Sums of squares for the gap of the q-deformed AKLT chain at q = 4

On an infinite chain with the spin-1 states |+⟩, |0⟩, |−⟩, Ω has amplitudes ⋯A(s₁)A(s₂)⋯, where
A(+) = [[0,17], [0,0]]
A(0) = [[1,0], [0,−16]]
A(−) = [[0,0], [−4,0]]
In H = Σhᵢ, each h projects 2 adjacent sites on the kernel of their density matrix in Ω. Bound the bulk gap Δ.

All bounds are rounded outwards (lower ones down, upper ones up). The percentage width comes from the printed bounds.

The entries of A(s₁)A(s₂) give the 2-site states that occur in Ω:
(1,1): −68|+−⟩ + |00⟩
(1,2): −272|+0⟩ + 17|0+⟩
(2,1): 64|0−⟩ − 4|−0⟩
(2,2): 256|00⟩ − 68|−+⟩
They span 4 of 9 dimensions. Products of length 2 span all 2×2 matrices and 3 sites have exactly 4 zero-energy states. So on any longer stretch those differ only by their end indices, and Ω is the infinite chain's only one. The range of h, split into the parts P that it does not mix, is the orthogonal complement, spanned by these vectors:
P₁: |++⟩
P₂: |−−⟩
P₃: |+0⟩ + 16|0+⟩
P₄: |+−⟩ + 68|00⟩ + 256|−+⟩
P₅: |0−⟩ + 16|−0⟩

The transfer map E(X) = ΣA(s)XA(s)ᵀ is [[1,289], [16,256]] on X₁₁,X₂₂ and −16 on X₁₂ (likewise transposed). From (x + 16)³(x − 273) = 0 its top eigenvalue is λ = 273, with left eigenvector L = diag(1, 17) and right R = diag(17, 16). The next in modulus is −16, so the correlation length is 0.352.

One site has density matrix [[16,0,0], [0,241,0], [0,0,16]]/273. A single mode Σₓe^(ikx)(Oₓ − ⟨O⟩)Ω is orthogonal to Ω, so Δ is at most its energy f/S, where f and S are the Fourier sums over all x of ⟨O₀†HOₓ⟩ and of the connected Cₓ = ⟨O₀†Oₓ⟩. Cₓ and S come from unrounded values. Leaving out each O that repeats a bound:
O | ⟨O⟩ | C₀, C₁, C₂ | f | k | S | Δ ≤
Sᶻ | 0 | 32/273, −0.0620, 0.00364 | 0.1099 − 0.1099 cos k | π | 64/257 | 0.883
|+⟩⟨+| | 16/273 | 0.0552, −0.00343, 0.000201 | 0.0550 − 0.000428 cos k | π | 0.0625 | 0.887
|+⟩⟨0| | 0 | 241/273, −0.00343, 0.000201 | 0.883 + 0.0962 cos k | π | 62449/70161 | 0.884
|+⟩⟨−| | 0 | 16/273, 0, 0 | 0.117 − 0.000428 cos k | 0 | 16/273 | 1.99
|0⟩⟨+| | 0 | 16/273, −0.00343, 0.000201 | 0.0618 − 0.000453 cos k | π | 0.0659 | 0.945
|0⟩⟨0| | 241/273 | 0.103, 400/8281, −0.00283 | 0.1099 + 0.1082 cos k | 2π/3 | 0.05835 | 0.957
Optimizing a plane wave of one tensor B that replaces the A's on 1, 2, 3, 4, 5 sites (8, 24, 72, 216, 648 parameters, 2 s) gives Δ ≤ 0.88299, 0.882806, 0.882806, 0.882806, 0.882806 at k = π.

A short certificate, checked exactly, is M = {h₁,h₂} + ΣᵢΣ_P aᵢ(P) Pᵢ ≥ 0, where h = ΣP:
P | a₁, a₂ | 1 − Σa
P₁ | 0.07, 0.06 | 0.87
P₂, P₃, P₄, P₅ | 0.05, 0.08 | 0.87
The anticommutators have total weight 1 at distance 1, as in H², and farther terms commute and have products ≥ 0. So the translates of M add up to at most H² − 0.87H, and Δ ≥ 0.87.

Lower bounds. Let εₘ be the least nonzero level of m consecutive terms with open ends. Terms more than 1 apart commute, so their products are ≥ 0, and ‖h‖ ≤ 1. Squaring the block and adding its translates, as Knabe did, then gives Δ ≥ (mεₘ − 1)/(m − 1). More flexibly, a semidefinite program makes Σᵢⱼhᵢhⱼ/(m − |i − j|) − γΣhᵢ/m + Y⊗1 − 1⊗Y ≥ 0 on the block, where Y acts on the excited states of m − 1 terms, within each class of strings that they connect. Over all translates Y cancels and only distant products are missing, so H² ≥ γH and Δ ≥ γ.
m | largest matrix | εₘ ≥ | Knabe | unknowns in Y | γ | seconds
2 | 7 | 0.9377 | 0.8754 | 5 | 0.8754 | 0.04
3 | 19 | 0.9146 | 0.8719 | 59 | 0.882753 | 0.07
4 | 51 | 0.9036 | 0.871 | 525 | 0.882805 | 0.2
5 | 141 | 0.8975 | 0.871 | – | not run | 0.05
6 | 393 | 0.8937 | 0.872 | – | not run | 0.4

What mattered at m = 4. Each version of that inequality is limited by a worst block state (uncertified), whose products at distance 0, 1, … add up to about the best γ, in units of its energy. With Y = 0 it has 14, 36, 36, 14% of its energy on successive terms (averaged over degenerate states), whereas Y forces equal shares.
version | % of its energy in the leading parts of h | products by distance | γ
Y = 0 | P₃: 34, P₅: 34, P₄: 22, P₁: 5, the rest: 5 | 1.000, −0.129, 0.0003, ≈0 | 0.871
no products beyond distance 1 | P₄: 87, P₃: 6, P₅: 6, the rest: 1 | 1.000, −0.121 | 0.8790
full | P₄: 43, P₅: 27, P₃: 26, P₁: 2, the rest: 2 | 1.000, −0.118, 0.0004, ≈0 | 0.882805
The best trial state puts 2, 2, 31, 33, 31% (100% in all before rounding) of its energy in P₁, P₂, P₃, P₄, P₅ (averaged over 3 degenerate ones).

So 0.882805 ≤ Δ ≤ 0.882806, a width of under 0.001% of the upper bound. A ring of 9 sites has gap 0.890 (uncertified), but these bounds are for the infinite chain.